How small can At⁴⁹⁺ be?

At⁴⁹⁺ (krypton-like astatine) has 36 electrons and a fixed nucleus, with H = Σᵢ(−½∇ᵢ² − 85/rᵢ) + W (continuum, nonrelativistic, atomic units), where W sums 1/rᵢⱼ over 630 pairs. What do bounds on energies prove about ⟨Σrᵢ⟩, ⟨Σrᵢ²⟩ and ⟨Σ1/rᵢ²⟩ in an exact ground state, of energy E?

Bounds are rounded outwards (lower ones down, upper ones up), as are the two percentages that pin ⟨Σ1/rᵢ²⟩. The gap and percentages come from the printed numbers.

The Hartree–Fock determinant [Ar] 3d¹⁰ 4s² 4p⁶ ¹S gives E ≤ −19551. So for an observable A and any number t, a lower bound L on H + tA gives, in the ground state, t⟨A⟩ ≥ L − E ≥ L + 19551. Smearing the 36 electrons to Gaussians of width s lowers their repulsion, and their difference from a screening charge (charges q shaped like exp(−r²/a²)) has a positive Coulomb energy. Dropping that square gives Onsager's inequality W ≥ Σᵢu(rᵢ) − D, with u(r) = maxₛ[Σq erf(r/√(a² + s²))/r − 1/(√(2π)s)] and D = ΣΣqq′/√(π(a² + a′²)). That leaves independent electrons, whose lowest levels we add up. At t = 0, (q, a) = (1.7, 0.017), (5.3, 0.047), (16.5, 0.12), (12.5, 0.29) gives D ≤ 3735.07 (the unrounded sum of self-energies near 67.8, 238, 905, 215 and cross terms near 203, 261, 82.5, 766, 254, 742). At a few radii, with one term for each Gaussian and the smeared electron's self-energy last, adding the terms as rounded:

r | best s | u(r) | screened charge 85 − ru
0.01 | 0.012 | 86 + 122 + 154 + 49 − 33 = 378 | 81.2
0.02 | 0.015 | 67 + 115 + 153 + 48 − 27 = 356 | 77.9
0.05 | 0.024 | 33.4 + 86.9 + 144.1 + 48.0 − 16.6 = 295.8 | 70.2
0.1 | 0.038 | 17.0 + 52.0 + 121.9 + 46.4 − 10.5 = 226.8 | 62.3
0.2 | 0.068 | 8.5 + 26.5 + 79.2 + 41.1 − 5.9 = 149.4 | 55.1
0.5 | 0.19 | 3.40 + 10.60 + 32.95 + 23.97 − 2.10 = 68.82 | 50.6
1 | 0.44 | 1.70 + 5.29 + 16.47 + 12.41 − 0.91 = 34.96 | 50.0

Lower bounds on the filled levels of −½∇² − 85/r + u are 1s² −3252.23, 2s² −636.82, 2p⁶ −619.56, 3s² −223.63, 3p⁶ −215.38, 3d¹⁰ −199.87, 4s² −108.57, 4p⁶ −104.81, so E ≥ −16079.70 − 3735.07 ≥ −19815. That gap, 264 or 1.4% of the upper bound's size, gets divided by t, so t can't be small, while a large t distorts the atom.

The virial theorem puts the kinetic energy at T ≤ 19815. Hardy's inequality gives ⟨Σ1/rᵢ²⟩ ≤ 8T ≤ 158520. Filling oscillator shells, 2 × 1.5 + 6 × 2.5 + 12 × 3.5 + 16 × 4.5 = 132, gives ⟨Σrᵢ²⟩ ≥ 132²/2T ≥ 0.43. Filling hydrogenic ones gives ⟨Σ1/rᵢ⟩ ≤ 2√((2/2 + 8/8 + 18/18 + 8/32)T) ≤ 508, so ⟨Σrᵢ⟩ ≥ 36²/508 ≥ 2.55. Adding tA to the one-electron potential, and refitting the screening, gives, around the best t:

A | t | L | ⟨A⟩
Σ1/rᵢ² | −0.015 | −20426 | ≤ 58334
Σ1/rᵢ² | −0.03 | −21132 | ≤ 52700
Σ1/rᵢ² | −0.07 | −23800 | ≤ 60700
Σ1/rᵢ² | 0.02 | −19112 | ≥ 21950
Σ1/rᵢ² | 0.05 | −18231 | ≥ 26400
Σ1/rᵢ² | 0.1 | −17070 | ≥ 24810
Σrᵢ | 200 | −18628 | ≥ 4.61
Σrᵢ | 500 | −17056 | ≥ 4.99
Σrᵢ | 1000 | −14735 | ≥ 4.81
Σrᵢ² | 500 | −19109 | ≥ 0.88
Σrᵢ² | 1000 | −18621 | ≥ 0.93
Σrᵢ² | 2000 | −17788 | ≥ 0.88

With the term 1000r², (q, a) = (1.6, 0.017), (5.5, 0.047), (18.7, 0.13), (10.1, 0.19) gives D ≤ 4241.44 and, per electron, the lower bounds 1s² −3233.19, 2s² −611.57, 2p⁶ −595.70, 3s² −176.14, 3p⁶ −170.55, 3d¹⁰ −161.22, 4f⁸ −15.95, so H + tA ≥ −14379.10 − 4241.44 ≥ −18621. Hence ⟨Σrᵢ²⟩ ≥ (−18621 + 19551)/1000 ≥ 0.93. Compared with t = 0, this filling has 8 more in 4f, with 2 fewer in 4s and 6 fewer in 4p.

With the term 500r, (q, a) = (1.5, 0.016), (5.4, 0.045), (16, 0.12), (13, 0.18) gives D ≤ 4349.64 and, per electron, the lower bounds 1s² −3215.90, 2s² −576.29, 2p⁶ −563.91, 3s² −122.38, 3p⁶ −118.27, 3d¹⁰ −111.96, 4f⁸ 41.95, so H + tA ≥ −12706.22 − 4349.64 ≥ −17056. Hence ⟨Σrᵢ⟩ ≥ (−17056 + 19551)/500 ≥ 4.99.

The term −0.03/r² lowers the effective l of s states to √(¼ − 0.06) − ½ = −0.064. Then (q, a) = (1.6, 0.015), (5.5, 0.045), (16.8, 0.12), (12.1, 0.29) gives D ≤ 3811.63 and, per electron, the lower bounds 1s² −3750.52, 2s² −688.29, 2p⁶ −632.37, 3s² −235.50, 3p⁶ −218.12, 3d¹⁰ −200.83, 4s² −112.65, 4p⁶ −105.79, so H + tA ≥ −17319.90 − 3811.63 ≥ −21132. Hence ⟨Σ1/rᵢ²⟩ ≤ (−21132 + 19551)/(−0.03) ≤ 52700.

For comparison, per electron in the determinant's (not canonical) orbitals:

subshell | ⟨1/r²⟩ | ⟨r⟩ | ⟨r²⟩
1s | 14293 | 0.0178 | 0.000423
2s | 1614 | 0.0746 | 0.00652
2p | 539 | 0.0630 | 0.00479
3s | 387 | 0.184 | 0.0384
3p | 129 | 0.174 | 0.0350
3d | 74.7 | 0.152 | 0.0266
4s | 131 | 0.359 | 0.145
4p | 43.5 | 0.355 | 0.142
sum over all 36 | 37866 | 6.34 | 1.74

So ⟨Σ1/rᵢ²⟩, of which 1s supplies 75%, is pinned between 69% and 140% of the determinant's value. The bound on ⟨Σrᵢ⟩ reaches 79% (from T alone, 40%), and that on ⟨Σrᵢ²⟩, of which 4p supplies 49%, reaches 53% (from T alone, 25%). Neither gets an upper bound, since for t < 0 the energy is unbounded below.